The best order of 5 unequal ions in a linear harmonic trap

5 classical particles move on the x axis: 2 of kind A (charge q = 3, trap energy 1.5x²), 2 of kind B (charge q = 4, trap energy 2x²) and 1 of kind C (charge q = 6, trap energy 3x²). A pair at distance r adds qq′/r. Find the order in the ground state, and enclose its energy E₀.

Bounds, including the cost of other orders, are rounded outwards (lower ones down, upper ones up), and the closest rival's energy down and its slack up. Percentages come from the printed bounds.

Clusters first. Write each trap energy as kx²/2. The k total 20, so Lagrange's identity bounds the trap energy below by Σ_pairs kk′r²/40, and each pair can be minimized alone.
pair | number | energy | best r | minimum
AA | 1 | (9/40)r² + 9/r | 2.714 | 4.9734
AB | 4 | (3/10)r² + 12/r | 2.714 | 6.6313
AC | 2 | (9/20)r² + 18/r | 2.714 | 9.9469
BB | 1 | (2/5)r² + 16/r | 2.714 | 8.8417
BC | 2 | (3/5)r² + 24/r | 2.714 | 13.2625
So E₀ ≥ 86.75. The sum of a triple's three such pair energies has the minimum (certified as below) ABA 20.185 (×2), ACA 27.112 (×1), ABB 24.549 (×2), ACB 32.691 (×4), BCB 38.989 (×1). Each pair lies in 3 triples, and dividing the total by 3 gives E₀ ≥ 95.44. The 5 clusters of 4, divided by 3, give 102.54.

In a fixed order each pair energy is convex in x′ − x, so it lies above its tangent at trial positions, a constant force qq′/r². The particles then decouple. With G the net force on one from the others, minimizing kx²/2 − Gx gives E ≥ E_trial − Σ (kx − G)²/(2k) for that whole order. Take ABCBA at −2.97, −1.55, 0, 1.55, 2.97. For each later particle, a row gives the distance, the pair energy and the force on that particle.
A₁ | 1.42, 8.4507, 5.951 | 2.97, 6.06061, 2.041 | 4.52, 2.65487, 0.587 | 5.94, 1.51515, 0.255
B₂ | 1.55, 15.48387, 9.99 | 3.1, 5.16129, 1.665 | 4.52, 2.65487, 0.587
C₃ | 1.55, 15.48387, 9.99 | 2.97, 6.06061, 2.041
B₄ | 1.42, 8.4507, 5.951
particle | G | kx | slack
A₁ | −8.834 | −8.91 | 0.000963
B₂ | −6.291 | −6.2 | 0.00104
C₃ | 0 | 0 | 0
B₄ | 6.291 | 6.2 | 0.00104
A₅ | 8.834 | 8.91 | 0.000963
The rows' pair energies sum to 18.68133 + 23.30003 + 21.54448 + 8.4507, and the trap adds 36.07270. The minimum for ABCBA is therefore in [108.0452, 108.0493].

trial for ABCBA | lower | upper | gap/E₀
equal spacing 1.5 from −3, matched to the equilibrium | 107.21 | 108.17 | 0.89%
equilibrium rounded to 0.1 | 107.84 | 108.11 | 0.25%
equilibrium rounded to 0.01 | 108.0452 | 108.0493 | 0.0038%
equilibrium rounded to 0.001 | 108.048699 | 108.048724 | 2.3×10⁻⁵%
Measured from the final upper bound, the cluster bounds leave 20%, 12% and 5.1%.

The closest rival, ABBCA, taken at −2.99, −1.59, −0.25, 1.27, 2.91, has the unbalanced forces −0.001, 0.045, −0.08, 0.001, 0.015, so it can't go below its energy less its slack, 108.395 − 0.002 = 108.393. Certifying all 16 orders (up to reflection) at their equilibria, in interval arithmetic, took 0.01 s.
rank | order | spacings | E, at least
1 | ABCBA | 1.41, 1.55, 1.55, 1.41 | 108.048719
2 | ABBCA | 1.40, 1.34, 1.52, 1.64 | 108.394
3 | AACBB | 1.28, 1.44, 1.53, 1.48 | 108.477
4 | ABCAB | 1.41, 1.55, 1.41, 1.35 | 108.513
5 | AABCB | 1.26, 1.23, 1.51, 1.71 | 108.725
6 | ABACB | 1.39, 1.21, 1.38, 1.71 | 108.870
7 | ACBAB | 1.64, 1.51, 1.21, 1.33 | 108.901
8 | BACAB | 1.34, 1.41, 1.41, 1.34 | 108.980
9 | ACABB | 1.64, 1.38, 1.20, 1.46 | 109.002
10 | BAACB | 1.32, 1.09, 1.37, 1.70 | 109.40
11 | AABBC | 1.26, 1.22, 1.30, 1.60 | 109.81
12 | ABBAC | 1.39, 1.32, 1.18, 1.46 | 109.91
13 | ABABC | 1.39, 1.20, 1.17, 1.59 | 110.00
14 | BABAC | 1.32, 1.19, 1.18, 1.46 | 110.43
15 | BAABC | 1.31, 1.07, 1.17, 1.59 | 110.54
16 | BBAAC | 1.45, 1.17, 1.06, 1.45 | 110.60
The first equilibrium's energy is at most 108.048720. So 108.048719 ≤ E₀ ≤ 108.048720, and the ground state is ABCBA. Any inequivalent order costs at least 0.34 more, about 0.31% of E₀.